Matching powers in a factorization for a three-term power-law potential in three dimensions

(a) A particle in three dimensions has H = −∇² + V with V = 9r² + 9r − 3/(2r) (ħ²/2m = 1). E₀ is its lowest energy. Choose the factorization so as to cancel as much of V as possible. Does it give E₀ exactly?
(b) A particle in three dimensions has H = −∇² + V with V = 9r² + 9r − 15/(2r) (ħ²/2m = 1). E₀ is its lowest energy with angular momentum ℓ = 2. The rest is as in (a).
(c) A particle in three dimensions has H = −∇² + V with V = 9r² + 9r − 21/(2r) (ħ²/2m = 1). E₀ is its lowest energy with angular momentum ℓ = 3. The rest is as in (a).

Bounds are rounded outwards (lower ones down, upper ones up). Gaps and percentages come from the rounded numbers as printed.

(a) The ground state has no node, so work among radial states. Here ∇²ψ = ψ″ + 2ψ′/r, with weight r².

For real W(r), integrating ‖ψ′ + Wψ‖² by parts gives H = A†A + U, with A = d/dr + W and U = V + div W − W², where div W = W′ + 2W/r (it is enough to treat ψ that vanish near r = 0). As A†A ≥ 0, E₀ ≥ inf U, and a number lies under U if the difference can be written with no negative term. Take W = ar + b, and cancel the coefficients in U of
  r²: 9 − a² = 0, take a = 3
  r: 9 − 2ab = 9 − 6b = 0, so b = 3/2

With W = 3r + 3/2,
  div W = 9 + 3/r and W² = 9r² + 9r + 9/4
  U = 27/4 + 3/(2r)
  r(U − 27/4) = 3/2 ≥ 0
so E₀ ≥ 27/4 = 6.75, though not with equality, as U isn't constant.

It pays to cancel less. For W = 3r + 1,
  div W = 9 + 2/r and W² = 9r² + 6r + 1
  U = 3r + 8 + 1/(2r)
  r(U − 52/5) = 3r² − 12r/5 + 1/2 = 3(r − 2/5)² + 1/50 ≥ 0
so E₀ ≥ 52/5 = 10.4.

Upper bound. The mean energy of any trial state is at least E₀. The state ψ = e^(−a²r²/2) has ⟨rⁿ⁺²⟩/⟨rⁿ⟩ = (n + 3)/(2a²) and ⟨r⟩ = 2/(√π·a), and kinetic energy 3a²/2. So ⟨H⟩ = 3a²/2 + 27/(2a²) + 18/(√π·a) − 3a/√π, which has a minimum near a = 2.17, and a = 9/4 gives E₀ ≤ 243/32 + 8/3 + 8/√π − 27/(4√π) = 985/96 + 5/(4√π) < 10.97.

So 10.40 ≤ E₀ ≤ 10.97, a gap of 8.0% of the kinetic energy (7.13). Numerically (uncertified) E₀ ≈ 10.831. On the same scale the lower bounds 6.75 and 10.40 miss it by 57% and 6.0%, and the upper by 1.9%.

(b) Writing ψ = r²Yf(r), with Y a spherical harmonic, makes f a radial function in 7 dimensions, with ∇²f = f″ + 6f′/r and weight r⁶.

For real W(r), integrating ‖f′ + Wf‖² by parts gives H = A†A + U, with A = d/dr + W and U = V + div W − W², where div W = W′ + 6W/r (it is enough to treat f that vanish near r = 0). Take W = ar + b, and cancel the coefficients in U of
  r²: 9 − a² = 0, take a = 3
  r: 9 − 2ab = 9 − 6b = 0, so b = 3/2

With W = 3r + 3/2,
  div W = 21 + 9/r and W² = 9r² + 9r + 9/4
  U = 75/4 + 3/(2r)
  r(U − 75/4) = 3/2 ≥ 0
so E₀ ≥ 75/4 = 18.75, though not with equality, as U isn't constant.

It pays to cancel less. For W = 3r + 4/3,
  div W = 21 + 8/r and W² = 9r² + 8r + 16/9
  U = r + 173/9 + 1/(2r)
  r(U − 928/45) = r² − 7r/5 + 1/2 = (r − 7/10)² + 1/100 ≥ 0
so E₀ ≥ 928/45 > 20.622.

Upper bound. The state f = e^(−a²r²/2) has ⟨rⁿ⁺²⟩/⟨rⁿ⟩ = (n + 7)/(2a²) and ⟨r⟩ = 16/(5√π·a), and kinetic energy 7a²/2. So ⟨H⟩ = 7a²/2 + 63/(2a²) + 144/(5√π·a) − 8a/√π, which has a minimum near a = 2.11, and a = 13/6 gives E₀ ≤ 1183/72 + 1134/169 + 864/(65√π) − 52/(3√π) < 20.861.

So 20.622 ≤ E₀ ≤ 20.861, a gap of 1.5% of the kinetic energy (15.7). Numerically (uncertified) E₀ ≈ 20.7211. On the same scale the lower bounds 18.750 and 20.622 miss it by 13% and 0.63%, and the upper by 0.89%.

(c) Writing ψ = r³Yf(r), with Y a spherical harmonic, makes f a radial function in 9 dimensions, with ∇²f = f″ + 8f′/r and weight r⁸.

For real W(r), integrating ‖f′ + Wf‖² by parts gives H = A†A + U, with A = d/dr + W and U = V + div W − W², where div W = W′ + 8W/r (it is enough to treat f that vanish near r = 0). Take W = ar + b, and cancel the coefficients in U of
  r²: 9 − a² = 0, take a = 3
  r: 9 − 2ab = 9 − 6b = 0, so b = 3/2

With W = 3r + 3/2,
  div W = 27 + 12/r and W² = 9r² + 9r + 9/4
  U = 99/4 + 3/(2r)
  r(U − 99/4) = 3/2 ≥ 0
so E₀ ≥ 99/4 = 24.75, though not with equality, as U isn't constant.

It pays to cancel less. For W = 3r + 7/5,
  div W = 27 + 56/(5r) and W² = 9r² + 42r/5 + 49/25
  U = 3r/5 + 626/25 + 7/(10r)
  r(U − 79/3) = 3r²/5 − 97r/75 + 7/10 = (3/5)(r − 97/90)² + 41/13500 ≥ 0
so E₀ ≥ 79/3 > 26.333.

Upper bound. The state f = e^(−a²r²/2) has ⟨rⁿ⁺²⟩/⟨rⁿ⟩ = (n + 9)/(2a²) and ⟨r⟩ = 128/(35√π·a), and kinetic energy 9a²/2. So ⟨H⟩ = 9a²/2 + 81/(2a²) + 1152/(35√π·a) − 48a/(5√π), which has a minimum near a = 2.08, and a = 17/8 gives E₀ ≤ 2601/128 + 2592/289 + 9216/(595√π) − 102/(5√π) < 26.519.

So 26.333 ≤ E₀ ≤ 26.519, a gap of 0.95% of the kinetic energy (19.5). Numerically (uncertified) E₀ ≈ 26.3950. On the same scale the lower bounds 24.750 and 26.333 miss it by 8.4% and 0.32%, and the upper by 0.64%.